10 repelling beads joined by 13 springs into two beads bridged by strands of 2, 2, 3, 3 and 3 springs

Classical beads a to j move in a plane. Each of the springs ab, af, bc, be, bh, bj, cd, de, df, dg, di, gh, ij has the energy r²/2, and each of the 45 pairs of beads adds 1/r², r being their distance. Springs can cross. Enclose the lowest energy E₀.

Bounds are rounded outwards (lower ones down, upper ones up), the best c down, and energies in other dimensions up. Unless stated otherwise, gaps come from the printed bounds.

For any w > 0, 1/r² ≥ m(w) − wr²/2 with m = √(2w), and equality at w = 2/r⁴. Giving each pair a weight w leaves Σ m(w) plus a quadratic form in the positions, with the matrix Ω = L − L(w), where L is the springs' graph Laplacian and L(w) that of the weights. So Ω ⪰ 0 proves E₀ ≥ Σ m(w).

Equal weights. The degrees are 2, 5, 2, 5, 2, 2, 2, 2, 2, 2, and det(λ − L) = λ(λ − 1)²(λ − 2)²(λ − 3)²(λ − 6)(λ² − 8λ + 10). Its lowest nonzero root, 1, must cover the eigenvalue 10w of L(w), so w = 0.1 and E₀ ≥ 20.12.

Paths. There are 13, 26, 6 pairs at graph distances D = 1, 2, 3. Try w = c/D⁴. By Cauchy–Schwarz a pair's r² is at most D times the sum of r² along a shortest path, so it loads each spring there by c/D³, shared equally among such paths. The loads, divided by c, are
ab bh bj df dg di: 1 + 5/8 + 2/27 = 1.6991
bc be cd de: 1 + 4/8 = 1.5
af gh ij: 1 + 2/8 + 2/27 = 1.3241
Loads up to 1 keep Ω ⪰ 0, so c ≈ 0.589. The unrounded c gives m ≈ 1.0849, 0.2712, 0.1205 and E₀ ≥ 21.87. Testing Ω directly allows c = 0.7081, for 23.99.

Free weights. E is convex in the Gram matrix of the beads, so its minimum in 9 dimensions is easy to find, and its unrounded distances give the best w, here rounded down.
pairs | D | r | w | m | r in 2D
ab bh bj df dg di | 1 | 1.478 | 0.419 | 0.9154 | 1.46–2.17
af gh ij | 1 | 1.321 | 0.657 | 1.1463 | 1.15–1.16
bc be cd de | 1 | 1.396 | 0.527 | 1.0266 | 1.08–1.71
ac ae cf cg ch ci cj ef eg eh ei ej | 2 | 2.145 | 0.0944 | 0.4345 | 1.20–3.14
ad bf bg bi dh dj | 2 | 2.068 | 0.109 | 0.4669 | 1.38–2.54
ah aj fg fi gi hj | 2 | 2.412 | 0.0591 | 0.3438 | 1.77–3.57
bd | 2 | 1.585 | 0.317 | 0.7962 | 1.07
ce | 2 | 1.802 | 0.189 | 0.6148 | 2.26
ag ai fh fj gj hi | 3 | 2.750 | 0.0349 | 0.2642 | 2.43–3.91
Ω has the diagonal 0.438, 2.045, 0.191, 2.045, 0.191, 0.438, 0.438, 0.438, 0.438, 0.438, and exact elimination finds only the positive pivots 0.438, 1.27, 0.08, 0.03, 0.001, 0.002, 0.191, 0.001, 0.005. So E₀ ≥ 26.11. Weights of 14 digits (<0.01 s) give 26.12, and with the best of 150 descents in 2D,
26.12 ≤ E₀ ≤ 30.05.

Relative to the upper bound, the gap is 33% with equal weights, 27% with paths, 20% with the best c and 13% with free weights. The relaxed optimum spans 5 dimensions (numerically), with Σx² = 5.82, 5.82, 3.87, 2.17, 1.62 along its principal axes. The trial has Σx² = 14.0, 9.45. Of the gap, from unrounded values, 9.0% is the quadratic form Ω, and the tangents lose 91.0%, led by the rows of ac (32.1%), ab (15.8%) and ad (10.6%). The best energies found in 1D (48.52) and in 3D (26.94) obey the same bound.